Handy–Bessis bounds for a superconducting island with Josephson energy −12 cos φ + 2 sin 2φ + 2.4 cos 3φ + 0.2 sin 3φ

A superconducting island has H = 4n² + V in units of its charging energy e²/2C, with V = −12 cos φ + 2 sin 2φ + 2.4 cos 3φ + 0.2 sin 3φ. The phase φ has period 2π, and n = −i d/dφ counts Cooper pairs, with no cut-off. V has a local minimum of −12.6 at φ ≈ −0.660; a local maximum of 12.2 at φ ≈ −2.46. Bound the lowest level, E₀.

Bounds, including derived ones, are rounded outwards (lower ones down, upper ones up). Widths come from the printed numbers.

The lowest state has no node, so cₜ = ∫ψ cos tφ dφ and sₜ = ∫ψ sin tφ dφ are the moments of a positive measure. For a test function h, (H − E)h = R with
  R = −4h″ + (−12 cos φ + 2 sin 2φ + 2.4 cos 3φ + 0.2 sin 3φ − E)h.
At E = E₀, ∫Rψ dφ = 0. Taking h = cos tφ and sin tφ gives
  1.2cₜ₊₃ − 6cₜ₊₁ + [4t² − E]cₜ − 6cₜ₋₁ + 1.2cₜ₋₃ + 0.1sₜ₊₃ + sₜ₊₂ − sₜ₋₂ − 0.1sₜ₋₃ = 0
  −0.1cₜ₊₃ − cₜ₊₂ + cₜ₋₂ + 0.1cₜ₋₃ + 1.2sₜ₊₃ − 6sₜ₊₁ + [4t² − E]sₜ − 6sₜ₋₁ + 1.2sₜ₋₃ = 0
With c₀ = 1, in terms of E, c₁, s₁, c₂, s₂ and c₃,
  s₃ = 5E + 60c₁ − 10s₂ − 12c₃
  s₄ = (60 − 50E − 760c₁ + 10Ec₁ − 490s₁ + 120Es₁ + 36c₂ + 963s₂ + 240c₃)/145
  c₄ = (720 − 600E − 7670c₁ + 120Ec₁ − 80s₁ − 10Es₁ + 577c₂ + 1116s₂ + 1430c₃)/145
  s₅ = (13680 + 90100E + 1071284c₁ + 2860Ec₁ + 24087s₁ − 480Es₁ + 9136c₂ + 290Ec₂ − 239622s₂ + 3480Es₂ − 214980c₃)/4205
  c₅ = (−2590 − 6300E − 54087c₁ − 480Ec₁ + 9484s₁ − 2860Es₁ − 57698c₂ + 3480Ec₂ − 3304s₂ − 290Es₂ + 33140c₃)/4205

Their Toeplitz matrix must be positive. Where that fails, some h has R > 0, which the integral above forbids at E₀. At E = −8.4,
  h = 17 + 13 cos φ − 2 sin φ + 4 cos 2φ − 2 sin 2φ − cos 3φ − sin 3φ
  h″ = −13 cos φ + 2 sin φ − 16 cos 2φ + 8 sin 2φ + 9 cos 3φ + 9 sin 3φ
  R = 61.5 − 65.2 cos φ + 4 sin φ + 41 cos 2φ + 6.9 sin 2φ − 25.6 cos 3φ − 16 sin 3φ + 23.8 cos 4φ + 8.9 sin 4φ + 6 cos 5φ − 3 sin 5φ − 1.1 cos 6φ − 1.3 sin 6φ
R is positive, with minimum 3.1 at φ ≈ −0.733. As h > 0 too, the local energy E + R/h exceeds E, and E₀ > −8.4 (Barta).
At E = −6,
  h = −33 − 60 cos φ + 17 sin φ − 10 cos 2φ + 6 sin 2φ + cos 3φ + 4 sin 3φ
  h″ = 60 cos φ − 17 sin φ + 40 cos 2φ − 24 sin 2φ − 9 cos 3φ − 36 sin 3φ
  R = 169.6 − 134.4 cos φ + 64.8 sin φ + 63.7 cos 2φ − 86.4 sin 2φ + 5.8 cos 3φ + 65.4 sin 3φ − 85.7 cos 4φ − 19.6 sin 4φ − 16.6 cos 5φ + 7.2 sin 5φ + 0.8 cos 6φ + 4.9 sin 6φ
R is positive, with minimum 1.4 at φ ≈ −0.0465. Here h changes sign at φ ≈ −2.30 and 1.78. Kept only where h < 0, so that hR < 0, the test function is a trial state of energy below E, so E₀ < −6.
The table has the best bounds found as more moments are used, each with an exactly checked h. Diagonalization guides the search for E. The interval's width is relative to the first excitation energy, E₁ − E₀ ≈ 7.90.

moments up to | matrix size | E₀ | width | seconds
harmonic 4 | 5 | [−10.8, 0.1] | 1.4 | 0.04
harmonic 6 | 7 | [−8.1, −6.3] | 0.23 | 0.05
harmonic 8 | 9 | [−7.391, −7.292] | 0.013 | 0.07
harmonic 10 | 11 | [−7.3444, −7.3389] | 7.0×10⁻⁴ | 0.1
harmonic 12 | 13 | [−7.34176, −7.34156] | 2.5×10⁻⁵ | 0.2
harmonic 14 | 15 | [−7.3416608, −7.3416572] | 4.6×10⁻⁷ | 0.2
harmonic 16 | 17 | [−7.34165905, −7.34165897] | 1.0×10⁻⁸ | 0.3

Let E* be the lowest level for V = −12 cos φ + sin 2φ + 2.4 cos 3φ + 0.2 sin 3φ. With test functions h,
  R = −4h″ + (−12 cos φ + sin 2φ + 2.4 cos 3φ + 0.2 sin 3φ − E)h
  1.2cₜ₊₃ − 6cₜ₊₁ + [4t² − E]cₜ − 6cₜ₋₁ + 1.2cₜ₋₃ + 0.1sₜ₊₃ + 0.5sₜ₊₂ − 0.5sₜ₋₂ − 0.1sₜ₋₃ = 0
  −0.1cₜ₊₃ − 0.5cₜ₊₂ + 0.5cₜ₋₂ + 0.1cₜ₋₃ + 1.2sₜ₊₃ − 6sₜ₊₁ + [4t² − E]sₜ − 6sₜ₋₁ + 1.2sₜ₋₃ = 0
  s₃ = 5E + 60c₁ − 5s₂ − 12c₃
  s₄ = (60 − 25E − 400c₁ + 10Ec₁ − 485s₁ + 120Es₁ + 36c₂ + 888s₂ + 120c₃)/145
  c₄ = (720 − 300E − 4075c₁ + 120Ec₁ − 20s₁ − 10Es₁ + 577c₂ + 216s₂ + 715c₃)/145
At E = −8,
  h = 15.6 + 12 cos φ − 2 sin φ + 4 cos 2φ − sin 2φ − cos 3φ − 0.5 sin 3φ
  h″ = −12 cos φ + 2 sin φ − 16 cos 2φ + 4 sin 2φ + 9 cos 3φ + 4.5 sin 3φ
  R = 51.05 − 63.75 cos φ − 9.9 sin φ + 44.2 cos 2φ + 10.2 sin 2φ − 29.56 cos 3φ − 6.88 sin 3φ + 21.1 cos 4φ + 3.8 sin 4φ + 5.15 cos 5φ − 1.3 sin 5φ − 1.15 cos 6φ − 0.7 sin 6φ
R is positive, with minimum 0.47 at φ ≈ −0.685. Also h > 0, so E* > −8.
At E = −6,
  h = −33 − 50 cos φ + 8 sin φ − 10 cos 2φ + 3 sin 2φ + cos 3φ + 2 sin 3φ
  h″ = 50 cos φ − 8 sin φ + 40 cos 2φ − 12 sin 2φ − 9 cos 3φ − 18 sin 3φ
  R = 104.9 − 50.7 cos φ + 31.9 sin φ + 14.8 cos 2φ − 41.6 sin 2φ + 18.8 cos 3φ + 34.4 sin 3φ − 68.3 cos 4φ − 12.4 sin 4φ − 13.3 cos 5φ + 3.1 sin 5φ + cos 6φ + 2.5 sin 6φ
R is positive, with minimum 6.8 at φ ≈ −0.0269. Here h changes sign at φ ≈ −2.43 and 2.01, so E* < −6.
Moments up to harmonic 16 put E* in [−7.19093716, −7.19093709], and E* − E₀ in [0.15072181, 0.15072196].